The spinless Salpeter equation for a particle of mass 2 in a sum of two powers

In the continuum in three dimensions (ħ = c = 1), H = √(p² + 4) + V(r), with V = r³ + √r. Bound the lowest level E for ℓ = 0, 1 and 3. Gaps are relative to the kinetic energy, without the rest mass.

Bounds are rounded outwards (lower ones down, upper ones up). Gaps and other percentages come from the printed numbers.

Two local substitutes for the root give lower bounds. One is Herbst's inequality, which in the sector ℓ is |p| ≥ C/r with C = 2Γ(ℓ/2 + 1)²/Γ(ℓ/2 + ½)². It's applied after √(p² + 4) ≥ s|p| + 2√(1 − s²) for any s in [0, 1]. The other uses that the square root is operator monotone: for any φ(r), 4 + p² ≥ M = 4 + φ′ + (2ℓ + 2)φ/r − φ², so H ≥ V + √M if M ≥ 0. From above, the root lies below each tangent (4 + p² + μ²)/(2μ), which gives a Schrödinger operator, and Ritz's method can take it exactly in momentum space. All bounds are proved in interval arithmetic. Brackets show the gap to the best bound on the other side.

For ℓ = 0, where the kinetic energy is about 0.930 (uncertified):
- With C = 2/π and s = 0.55, V + 0.55C/r ≥ 1.5321, with its minimum at r ≈ 0.49, and the mass adds about 1.6703, so E ≥ 3.202 (94%).
- φ = 3.5r/(1 + r²) gives M = 4 + 10.5/(1 + r²) − 19.25r²/(1 + r²)² and E ≥ 3.787 (31%), tightest at r ≈ 0 and 0.70.
- φ = 0.9r/(1 + r²) + 2.86r e^(−0.5r) gives M = 4 + 8.58e^(−0.5r) − 1.43r e^(−0.5r) + 2.7/(1 + r²) − 8.1796r²e^(−r) − 5.148r²e^(−0.5r)/(1 + r²) − 2.61r²/(1 + r²)² and E ≥ 3.898 (19%), tightest at r ≈ 0 and 0.70.
- The best φ solves a Klein–Gordon problem: a validated node count shows 4 + p² ≥ max(4.034 − V, 0)², so E ≥ 4.034 (4.1%).
- The nonrelativistic tangent μ = 2 adds 2 to the level of p²/4 + V, at most 2.3284, so E ≤ 4.329 (32%).
- The tangent μ = 2.95 adds about 2.1530 to the level of p²/5.9 + V, at most 1.9822, so E ≤ 4.136 (11%).
- The radial function e^(−2.6r) has ⟨V⟩ ≈ 1.1554 and ⟨p²⟩ = 6.76, so Jensen's inequality would put its kinetic term below 3.2803. Its momentum density, ∝ p²/(p² + 6.76)⁴, gives about 3.0859, so E ≤ 4.242 (22%).
- Polynomials of 4, 6 and 8 terms times e^(−8r) give E ≤ 4.14685, 4.07233 and 4.07230 (1.2 s).
So 4.034 ≤ E ≤ 4.07230, a gap of 4.1%. The last Ritz step gained under 0.1% of that.

For ℓ = 1, where the kinetic energy is about 1.55 (uncertified):
- With C = π/2 and s = 0.74, V + 0.74C/r ≥ 2.835, with its minimum at r ≈ 0.73, and the mass adds about 1.345, so E ≥ 4.18 (57%).
- φ = 3.97r e^(−0.5r) gives M = 4 + 19.85e^(−0.5r) − 1.985r e^(−0.5r) − 15.7609r²e^(−r) and E ≥ 4.80 (17%), tightest at r ≈ 0.70.
- φ = 5.9r e^(−0.5r) − 1.98r/(1 + r) gives M = 4 − 9.9/(1 + r) + 29.5e^(−0.5r) − 2.95r e^(−0.5r) + 1.98r/(1 + r)² − 3.9204r²/(1 + r)² + 23.364r²e^(−0.5r)/(1 + r) − 34.81r²e^(−r) and E ≥ 4.85 (14%), tightest at r ≈ 0 and 0.76.
- The best φ gives E ≥ 5.026 (2.6%).
- The nonrelativistic tangent μ = 2 adds 2 to the level of p²/4 + V, at most 3.6451, so E ≤ 5.646 (40%).
- The tangent μ = 3.6 adds about 2.3556 to the level of p²/7.2 + V, at most 2.7874, so E ≤ 5.143 (7.5%).
- The radial function r e^(−3.3r) has ⟨V⟩ ≈ 1.5794 and ⟨p²⟩ = 10.89, so Jensen's inequality would put its kinetic term below 3.8588. Its momentum density, ∝ p⁴/(p² + 10.89)⁶, gives about 3.6679, so E ≤ 5.248 (14%).
- Polynomials of 4, 6 and 8 terms times r e^(−10r) give E ≤ 5.3533, 5.0756 and 5.0658 (1.2 s).
So 5.026 ≤ E ≤ 5.0658, a gap of 2.6%. The last Ritz step gained 25% of that.

For ℓ = 3, where the kinetic energy is about 2.77 (uncertified):
- With C = 9π/8 and s = 0.88, V + 0.88C/r ≥ 5.103, with its minimum at r ≈ 0.97, and the mass adds about 0.950, so E ≥ 6.05 (30%).
- φ = 5.3r e^(−0.5r) gives M = 4 + 47.7e^(−0.5r) − 2.65r e^(−0.5r) − 28.09r²e^(−r) and E ≥ 6.53 (13%), tightest at r ≈ 0.87.
- φ = 8r e^(−0.5r) − 1.2r e^(−0.2r) gives M = 4 − 10.8e^(−0.2r) + 0.24r e^(−0.2r) − 1.44r²e^(−0.4r) + 72e^(−0.5r) − 4r e^(−0.5r) + 19.2r²e^(−0.7r) − 64r²e^(−r) and E ≥ 6.64 (9.0%), tightest at r ≈ 1.0.
- The best φ gives E ≥ 6.861 (1.1%).
- The nonrelativistic tangent μ = 2 adds 2 to the level of p²/4 + V, at most 6.4376, so E ≤ 8.438 (57%).
- The tangent μ = 4.8 adds about 2.8167 to the level of p²/9.6 + V, at most 4.1603, so E ≤ 6.977 (4.2%).
- The radial function r³ e^(−4.7r) has ⟨V⟩ ≈ 2.1569 and ⟨p²⟩ = 22.09, so Jensen's inequality would put its kinetic term below 5.1079. Its momentum density, ∝ p⁸/(p² + 22.09)¹⁰, gives about 4.9134, so E ≤ 7.071 (7.6%).
- Polynomials of 4, 6 and 8 terms times r³ e^(−10r) give E ≤ 6.98325, 6.89098 and 6.89058 (1.2 s).
So 6.861 ≤ E ≤ 6.89058, a gap of 1.1%. The last Ritz step gained 1.4% of that.

The step from ℓ = 0 to ℓ = 1 is therefore between 0.953 and 1.032.